Bound states of a network with eight attractive vertices and one lead

The wires are AC, CD, CE, FI, GJ, HJ, IK of length 1; AB, BH, DF, EG, FH of length 2. A half-infinite lead starts at H. A continuous ψ has the energy ∫ψ′² + Σαψ(vertex)², with α = −1 at A, C, D, E, F, G, I and J; α = 0 at K; α = 2 at B and H. Count the levels λ = −κ² below the continuum, and bound them.

Bounds on λ and κ are rounded outwards (lower ones down, upper ones up), and for the supersolution κ coth κℓ is rounded down and κ/sinh κℓ up. Percentages and factors come from the printed bounds, and are rounded up.

For given vertex values, named after the vertices, the least energy is approached with ψ linear on the wires and nearly constant on the leads:

A²/2 + 3B² + 2C² + D²/2 + E²/2 + F² + G²/2 + 4H² + I² + J² + K² − AB − 2AC − BH − 2CD − 2CE − DF − EG − FH − 2FI − 2GJ − 2HJ − 2IK
= (K − I)² + (1/2)(A − B − 2C)² + (5/2)(B − 2C/5 − H/5)² + (1/2)(D − 2C − F)² + (1/2)(E − 2C − G)² + (J − G − H)² − (G + C + H)² − (17/5)(C + 5F/17 − 4H/17)² + (139/34)(H − 25F/139)² + (92/139)(F − 139I/92)² − (139/92)I².

With three negative squares, there are exactly three negative levels.

Cutting every wire at its midpoint lowers all levels, and forcing ψ = 0 at a vertex's neighbours raises the lowest. Either way, each attractive vertex is left at the centre of a star, whose κ solves one equation.

vertex | cut star | pinned star
A, D, E, G | κ[tanh(κ/2) + tanh(κ)] = 1, κ ≤ 0.888 | unbound: Σ1/ℓ = 3/2 ≥ 1
C | κ[3 tanh(κ/2)] = 1, κ ≤ 0.84 | unbound: Σ1/ℓ = 3 ≥ 1
F | κ[tanh(κ/2) + 2 tanh(κ)] = 1, κ ≤ 0.67 | unbound: Σ1/ℓ = 2 ≥ 1
I, J | κ[2 tanh(κ/2)] = 1, κ ≤ 1.044 | unbound: Σ1/ℓ = 2 ≥ 1

So λ₁ ≥ −1.09. No pinned star binds, though the network does.

For given vertex values, the least energy plus κ²∫ψ² is a quadratic form. Its matrix Q has the diagonal α + κ×(leads) + Σκ coth κℓ and the off-diagonals −κ/sinh κℓ. At κ = 0.81, (κ coth κℓ, κ/sinh κℓ) is (1.209, 0.899) for ℓ = 1; (0.876, 0.334) for ℓ = 2. Rounded down and applied to (81, 9, 94, 90, 103, 39, 81, 12, 47, 59, 35), Q gives

A: 1.085×81 − 0.334×9 − 0.899×94 = 0.373
B: 3.752×9 − 0.334×(81 + 12) = 2.706
C: 2.627×94 − 0.899×(81 + 90 + 103) = 0.612
D: 1.085×90 − 0.899×94 − 0.334×39 = 0.118
E: 1.085×103 − 0.899×94 − 0.334×81 = 0.195
F: 1.961×39 − 0.334×(90 + 12) − 0.899×47 = 0.158
G: 1.085×81 − 0.334×103 − 0.899×59 = 0.442
H: 5.771×12 − 0.334×(9 + 39) − 0.899×59 = 0.179
I: 1.418×47 − 0.899×(39 + 35) = 0.12
J: 1.418×59 − 0.899×(81 + 12) = 0.055
K: 1.209×35 − 0.899×47 = 0.062

Such a positive vector with no negative row (a supersolution) makes Q positive semidefinite, so λ₁ ≥ −0.6561. In general Q has one negative pivot for each level below −κ². Take the pivots from A to K.

At κ = 0.807 they are 1.08, 3.64, 1.86, 0.646, 0.353, 1.64, 0.736, 5.65, 0.897, 0.113, 0.020, and at 0.806 the negative one is K's −0.058, so −0.6513 ≤ λ₁ ≤ −0.6496.
At κ = 0.672 they are 0.916, 3.39, 1.45, 0.324, −0.762, 1.87, 1.04, 5.25, 0.798, 0.311, 0.0019, and at 0.671 the negative ones are E's −0.78 and K's −0.0028, so −0.4516 ≤ λ₂ ≤ −0.4502.
At κ = 0.577 they are 0.813, 3.21, 1.15, 0.037, −16.2, 1.53, 0.794, 4.95, 0.597, −0.080, 0.011, and at 0.576 the negative ones are E's −18, J's −0.084 and K's −0.011, so −0.3330 ≤ λ₃ ≤ −0.3317.

Against those upper bounds, κ² of the deepest cut stars overstates the binding energies by at most 68%, a factor of 2.5 and a factor of 2.4, and the supersolution, with κ set just above the numerical ground state's, overstates the first by at most 1.1%.

With R the inverse of the zero-energy form's matrix, changing one α by −1/Rᵥᵥ makes that form singular, and a level passes through zero.

vertex | α | Rᵥᵥ | the count becomes
A | −1 | 118/139 | 4 for α < −257/118 ≈ −2.18
B | 2 | 52/139 | 4 for α < −35/52 ≈ −0.673
C | −1 | −39/139 | 2 for α ≥ 100/39 ≈ 2.56
D | −1 | 122/139 | 4 for α < −261/122 ≈ −2.14
E | −1 | 118/139 | 4 for α < −257/118 ≈ −2.18
F | −1 | 0 | 3 for every α
G | −1 | −128/139 | 2 for α ≥ 11/128 ≈ 0.0859
H | 2 | 34/139 | 4 for α < −71/34 ≈ −2.09
I | −1 | −92/139 | 2 for α ≥ 47/92 ≈ 0.511
J | −1 | −39/139 | 2 for α ≥ 100/39 ≈ 2.56
K | 0 | 47/139 | 4 for α < −139/47 ≈ −2.96